Ground-state positivity for an Ising model with transverse fields on some sites on a triangle with three tails

Each site has a spin ½ with Pauli matrices X, Y, Z, and a string is a product of these. Without a trial state, bound ⟨O⟩ from below in every ground state, for
  (a) H = Z₁Z₂ + Z₁Z₃ + Z₁Z₄ + Z₂Z₃ + Z₂Z₅ + Z₃Z₆ − 2X₃ − 2X₅ − X₆
    O = X₃
  (b) H = −3Z₁Z₂ − 3Z₁Z₃ − 3Z₁Z₄ − 3Z₂Z₃ − 3Z₂Z₅ − 3Z₃Z₆ − 2X₃ − 4X₆
    O = Z₃Z₆

(a) No operator A can lower a ground state's energy E₀, so ⟨A†[H, A]⟩ = ⟨A†(H − E₀)A⟩ ≥ 0. Write Re for the Hermitian part. Take
  A₁ = Y₃ + 2iZ₃
    [H, A₁] = −2iZ₁X₃ − 2iZ₂X₃ − 2iX₃Z₆ − 4iZ₃ − 8Y₃
    Re(A₁†[H, A₁]) = −16 − 2Z₁Z₃ − 2Z₂Z₃ − 2Z₃Z₆ + 20X₃
Let W = Re(A₁†[H, A₁]), and compare it with O term by term:
operator | coefficient in W | in 20·O
X₃ | 20 | 20
Z₁Z₃ | −2 | 0
Z₂Z₃ | −2 | 0
Z₃Z₆ | −2 | 0
1 | −16 | 0
So 20·O = W + 16 + 2Z₁Z₃ + 2Z₂Z₃ + 2Z₃Z₆. As ⟨W⟩ ≥ 0 and no string's mean exceeds 1 in size, ⟨O⟩ ≥ (16 − 2 − 2 − 2)/20 = 1/2 = 0.5.

Numerically (uncertified) the least mean is 0.949, of which the bound proves 53%.

(b) Squares have nonnegative means in any state. A commutator with H has mean 0 in any eigenstate. Take
  A₁ = 2X₆ + iZ₃Y₆
    [H, A₁] = −12iZ₃Y₆ − 6X₆ − 4Y₃Y₆ + 8Z₃Z₆
    Re(A₁†[H, A₁]) = −24 + 30Z₃Z₆ + 4X₃ + 8X₆
  A₂ = 2Z₃Z₆ − X₃ − iY₃Z₆ − iZ₃Y₆
    A₂†A₂ = 7 − 4X₃ − 4X₆ − 2Z₃Z₆ + 2Y₃Y₆ + 2X₃X₆
  i[H, Z₃Y₆]/2 = −3X₆ − 2Y₃Y₆ + 4Z₃Z₆, whose mean is 0
Let W = Re(A₁†[H, A₁]) + A₂†A₂ + (i[H, Z₃Y₆]/2):
operator | in W | in 32·O
Z₃Z₆ | 30 − 2 + 4 = 32 | 32
X₃ | 4 − 4 = 0 | 0
X₆ | 8 − 4 − 3 = 1 | 0
Y₃Y₆ | 2 − 2 = 0 | 0
X₃X₆ | 2 | 0
1 | −24 + 7 = −17 | 0
So 32·O = W + 17 − X₆ − 2X₃X₆. Thus ⟨O⟩ ≥ (17 − 1 − 2)/32 = 7/16 = 0.4375.

Numerically the least mean is 0.575, of which the bound proves 76%.